Anisotropic chiral Rabi model with a Kerr term: which of two sectors lies lower

A doublet (σz = ±1, σ₊ = σ₋† = |↑⟩⟨↓|) couples to untruncated oscillators a and b. In units of a's quantum,
H = a†a + b†b + 1.5σz + 0.05a†²a² + 0.6(aσ₊ + a†σ₋) + (b†σ₊ + bσ₋).
E₁ is the lowest energy among the states that H connects to |0,0,↓⟩ (no quanta in a, none in b), and E₂ the same for |0,0,↑⟩. Enclose E₂ − E₁.

Bounds are rounded outwards (lower ones down, upper ones up), and pivots are rounded down. Gaps come from the printed numbers.

First sector. aσ₊ annihilates |0,0,↓⟩, and b†σ₊ and a†σ₋ alternately generate |0,0,↓⟩, |0,1,↑⟩, |1,1,↓⟩, |1,2,↑⟩, |2,2,↓⟩, …. In this chain d(n) = ⟨n|H|n⟩ and β(n) = ⟨n−1|H|n⟩², counting sites from 0.
|j,j,↓⟩: d(2j) = j + j − 1.5 + 0.05j(j−1) = 0.05j² + 1.95j − 1.5, β(2j) = 0.36j.
|j,j+1,↑⟩: d(2j+1) = j + (j+1) + 1.5 + 0.05j(j−1) = 0.05j² + 1.95j + 2.5, β(2j+1) = j+1.
Thus d = −1.5, 2.5, 0.5, 4.5, 2.6, 6.6, 4.8, 8.8, … and β = 0, 1, 0.36, 2, 0.72, 3, 1.08, 4, ….

Second sector. bσ₋ annihilates |0,0,↑⟩, and a†σ₋ and b†σ₊ alternately generate |0,0,↑⟩, |1,0,↓⟩, |1,1,↑⟩, |2,1,↓⟩, |2,2,↑⟩, ….
|j,j,↑⟩: d(2j) = j + j + 1.5 + 0.05j(j−1) = 0.05j² + 1.95j + 1.5, β(2j) = j.
|j+1,j,↓⟩: d(2j+1) = (j+1) + j − 1.5 + 0.05j(j+1) = 0.05j² + 2.05j − 0.5, β(2j+1) = 0.36(j+1).
Thus d = 1.5, −0.5, 3.5, 1.6, 5.6, 3.8, 7.8, 6.1, … and β = 0, 0.36, 1, 0.72, 2, 1.08, 3, 1.44, ….

In the first sector, ψ = (50, −12, 4, −1) has Σψ² = 2661 and Σdψ² = −3750 + 360 + 8 + 4.5 = −3377.5, and the links subtract 2(600√1 + 48√0.36 + 4√2) ≥ 1268.9, so ⟨H⟩ ≤ (−3377.5 − 1268.9)/2661 ≤ −1.746. For any weight q > 0, a link can lower the energy by at most qψ(n)² + (β/q)ψ(n−1)², by a completed square. So H ≥ diag R, with R(n) = d(n) − q(n) − β(n+1)/q(n+1) and q(0) = 0. In the second sector, q(2j) = 2.5j and q(2j+1) = j+1 give
R(2j) = 0.05j² + 1.95j + 1.5 − 2.5j − 0.36 = 0.05j² − 0.55j + 1.14,
R(2j+1) = 0.05j² + 2.05j − 0.5 − (j+1) − 0.4 = 0.05j² + 1.05j − 1.9.
Beyond site 3, R(n) ≥ R(10) = −0.36 ≥ x = −0.898, so there the pivots of H − x, eliminated inwards by p(n) = d(n) − x − β(n+1)/p(n+1), are at least q(n). From q(4) = 5, rounding down:
p(3): 2.498 − 2/5 → 2.098
p(2): 4.398 − 0.72/2.098 → 4.054
p(1): 0.398 − 1/4.054 → 0.151
p(0): 2.398 − 0.36/0.151 → 0.013
All are positive, so E₂ ≥ −0.898 > −1.746 ≥ E₁.

Conversely, for E₂, ψ = (5, −20, 5, −2) has Σψ² = 454 and Σdψ² = 37.5 − 200 + 87.5 + 6.4 = −68.6, and the links subtract 2(100√0.36 + 100√1 + 10√0.72) ≥ 336.97, so ⟨H⟩ ≤ (−68.6 − 336.97)/454 ≤ −0.893. For E₁, q(2j) = 1.6j and q(2j+1) = 2.5(j+1) give
R(2j) = 0.05j² + 1.95j − 1.5 − 1.6j − 0.4 = 0.05j² + 0.35j − 1.9,
R(2j+1) = 0.05j² + 1.95j + 2.5 − 2.5(j+1) − 0.225 = 0.05j² − 0.55j − 0.225.
Beyond site 3, R(n) ≥ R(11) = −1.725 ≥ x = −1.748, and from q(4) = 3.2:
p(3): 6.248 − 0.72/3.2 → 6.023
p(2): 2.248 − 2/6.023 → 1.915
p(1): 4.248 − 0.36/1.915 → 4.06
p(0): 0.248 − 1/4.06 → 0.001
Hence 0.848 ≤ E₂ − E₁ ≤ −0.893 + 1.748 = 0.855.

With more digits, and the two gaps' sum relative to the splitting of about 0.850:
last site kept | E₁ | E₂ | both gaps/splitting | decided | time
1 | [−1.749, −1.736] | [−1.05, −0.66] | 0.47 | yes | 7 ms
2 | [−1.7468, −1.7448] | [−0.898, −0.879] | 0.025 | yes | 7 ms
3 | [−1.746406, −1.746339] | [−0.8969, −0.8939] | 0.0036 | yes | 7 ms
4 | [−1.7463930, −1.7463878] | [−0.89627, −0.89611] | 1.9e-4 | yes | 7 ms
5 | [−1.74639252, −1.74639237] | [−0.8962192, −0.8962102] | 1.1e-5 | yes | 7 ms
So 0.8501731 ≤ E₂ − E₁ ≤ 0.8501824 from the last row, against 1 without the coupling. The last row's upper states have ⟨a†a⟩ ≈ 0.00591, ⟨b†b⟩ ≈ 0.0631 and ⟨σz⟩ ≈ −0.886, against ⟨a†a⟩ ≈ 0.953, ⟨b†b⟩ ≈ 0.0624 and ⟨σz⟩ ≈ −0.782 (uncertified).

With the couplings scaled by λ:
λ | E₂ − E₁
0.25 | [0.988, 0.989]
0.5 | [0.957, 0.958]
0.75 | [0.909, 0.910]
1 | [0.850, 0.851]
1.25 | [0.784, 0.785]
1.5 | [0.714, 0.715]
2 | [0.577, 0.578]